Ground-state bootstrap of coupled anharmonic modes

On the whole of ℝ², with ħ = 1, H = ½(p_x² + p_y²) + V and
  V = 0.5x² + 0.5x⁴ + 0.5y⁴ − 0.5x²y − xy.
Bound the ground energy E₀ on both sides.

Bounds, including derived ones, are rounded outwards (lower ones down, upper ones up). Widths and growth factors come from the printed numbers, and keep two significant digits.

The partial derivatives of V are
  V_x = 2x³ − xy + x − y
  V_y = 2y³ − 0.5x² − x
Stationarity, ⟨[H, O]⟩ = 0, gives
  O = xp_x: ⟨p_x²⟩ = 2⟨x⁴⟩ − ⟨x²y⟩ + ⟨x²⟩ − ⟨xy⟩
  O = yp_y: ⟨p_y²⟩ = 2⟨y⁴⟩ − 0.5⟨x²y⟩ − ⟨xy⟩
  O = p_x: 2⟨x³⟩ − ⟨xy⟩ + ⟨x⟩ − ⟨y⟩ = 0
  O = p_y: 2⟨y³⟩ − 0.5⟨x²⟩ − ⟨x⟩ = 0
So E₀ = ⟨ε⟩, with ε = 1.5x⁴ + 1.5y⁴ − 1.25x²y + x² − 2xy.

Every state has ⟨O†O⟩ ≥ 0, and the ground state also has ⟨O†[H, O]⟩ ≥ 0, as O cannot lower its energy. For O = ∂_x + W, with a polynomial W, these are ⟨P⟩ ≥ 0 and ⟨N⟩ ≥ 0, where
  P = xV_x + W² − W_x, N = ½V_xx − 2WV_x + 0.5|∇W|², and likewise in the other variables.

From below:
  O = ∂_x − 0.1 + 1.3x − 0.5y − 0.1x² + 0.1y²: P₁ = 2.01x⁴ − 0.02x²y² + 0.01y⁴ − 0.26x³ − 0.9x²y + 0.26xy² − 0.1y³ + 2.71x² − 2.3xy + 0.23y² − 0.06x + 0.1y − 1.29
  O = ∂_y + 0.1 − 0.4x + y − 0.5x² + 0.2y²: P₂ = 0.25x⁴ − 0.2x²y² + 2.04y⁴ + 0.4x³ − 1.5x²y − 0.16xy² + 0.4y³ + 0.06x² − 1.8xy + 1.04y² − 0.08x − 0.2y − 0.99
  ε − 0.5P₁ − 0.5P₂ = 0.37x⁴ + 0.11x²y² + 0.475y⁴ − 0.07x³ − 0.05x²y − 0.05xy² − 0.15y³ − 0.385x² + 0.05xy − 0.635y² + 0.07x + 0.05y + 1.14
This equals 0.75 + vᵀGv, where the positive pivots of G's Gaussian elimination show that it is a sum of squares:
  v = (y², x², y, x, 1), G = [0.475, 0.055, −0.075, −0.025, −0.35; 0.055, 0.37, −0.025, −0.035, −0.21; −0.075, −0.025, 0.065, 0.025, 0.025; −0.025, −0.035, 0.025, 0.035, 0.035; −0.35, −0.21, 0.025, 0.035, 0.39], pivots ≈ 0.48, 0.36, 0.052, 0.024, 0.015
Hence E₀ ≥ 0.75.

From above:
  O = ∂_x + 2.3x − 0.1y: N₃ = −9.2x⁴ + 0.4x³y + 4.6x²y − 0.2xy² − 1.6x² + 4.8xy − 0.2y² − 0.5y + 3.15
  O = ∂_y − 0.1x + 2.4y: N₄ = 0.4xy³ − 9.6y⁴ − 0.1x³ + 2.4x²y − 0.2x² + 4.8xy + 3y² + 2.885
  −ε − 0.2N₃ − 0.2N₄ = 0.34x⁴ − 0.08x³y − 0.08xy³ + 0.42y⁴ + 0.02x³ − 0.15x²y + 0.04xy² − 0.64x² + 0.08xy − 0.56y² + 0.1y − 1.207
This equals −1.77 + vᵀGv:
  v = (y², xy, x², y, x, 1), G = [0.42, −0.04, −0.013, 0, 0.0004, −0.294; −0.04, 0.026, −0.04, 0.0196, −0.0132, 0.0552; −0.013, −0.04, 0.34, −0.0618, 0.01, −0.327; 0, 0.0196, −0.0618, 0.028, −0.0152, 0.05; 0.0004, −0.0132, 0.01, −0.0152, 0.014, 0; −0.294, 0.0552, −0.327, 0.05, 0, 0.563], pivots ≈ 0.42, 0.022, 0.26, 0.0082, 0.0024, 0.013
Hence E₀ ≤ 1.77.

Give weight 1 to x and y and weight 2 to each momentum. Both conditions, for all O up to a total weight, and stationarity, for products of two such O, form a semidefinite program in the moments. Its least and greatest ⟨H⟩ bound E₀, and its duals are checked exactly. The width between the bounds is relative to the zero-point energy, E₀ − min V ≈ 1.36.

constraints | free moments | lower | upper | width | seconds
⟨V⟩ with position moments only | 14 | −0.1879 | none | — | 0.02
weight 2, without ⟨O†[H, O]⟩ ≥ 0 | 11 | 0.85 | none | — | 0.02
weight 2 (8 operators) | 17 | 0.85 | 1.66 | 0.60 | 0.04
weight 3 (16 operators) | 35 | 1.1686 | 1.214 | 0.033 | 0.1
weight 4 (30 operators) | 52 | 1.172676 | 1.17341 | 5.4×10⁻⁴ | 0.5
weight 5 (50 operators) | 85 | 1.17270167 | 1.1727033 | 1.2×10⁻⁶ | 2
weight 6 (80 operators) | 115 | 1.17270173 | 1.17270175 | 1.5×10⁻⁸ | 10

Trial states give E₀ ≤ 1.219 (Hartree product) and E₀ ≤ 1.17270174 (44 oscillator states a variable). The bootstrap's upper bound passes the first at weight 3.

With constraints left out at weight 4, each bound's distance from the opposite end of the best interval, [1.17270173, 1.17270174], grows by the factor in brackets:

restriction | lower | upper
momenta appear in no product | 1.1633 (×370) | 1.59 (×590)
no product of two momenta | 1.17251 (×7.4) | 1.17369 (×1.4)
no O above weight 2 mixes variables | 1.17218 (×20) | 1.1780 (×7.5)
⟨O†O⟩ only without momenta | 1.01 (×6300) | 1.262 (×130)
no O of weight 4 acts on x | 1.1715 (×47) | 1.187 (×20)

The same constraints bound other means. The further columns are uncertified.

mean of | certified at weight 4 | a loose optimum at weight 2, without ⟨O†[H, O]⟩ ≥ 0 | Hartree product state
x | [0.06880, 0.06967] | 0.082 | 0.040
y | [0.1155, 0.1171] | 0.089 | 0.10
x² | [0.33785, 0.33860] | 0.47 | 0.31
y² | [0.3973, 0.3990] | 0.60 | 0.37
xy | [0.09350, 0.09448] | 0.22 | 0.0041
x⁴ | [0.31526, 0.31587] | 0.24 | 0.27
p_x² | [0.81107, 0.81150] | 0.65 | 0.82

The covariance of x and y is in [0.0853, 0.0866], so they are correlated. The variance of x is at least 0.332, so the dipole sum rule makes its polarizability at least 4 × 0.332² ≥ 0.440. The harmonic approximation min V + ½Σω, with min V ≈ −0.188 and ω ≈ 1.24, 2.22, gives 1.542, which is provably too high.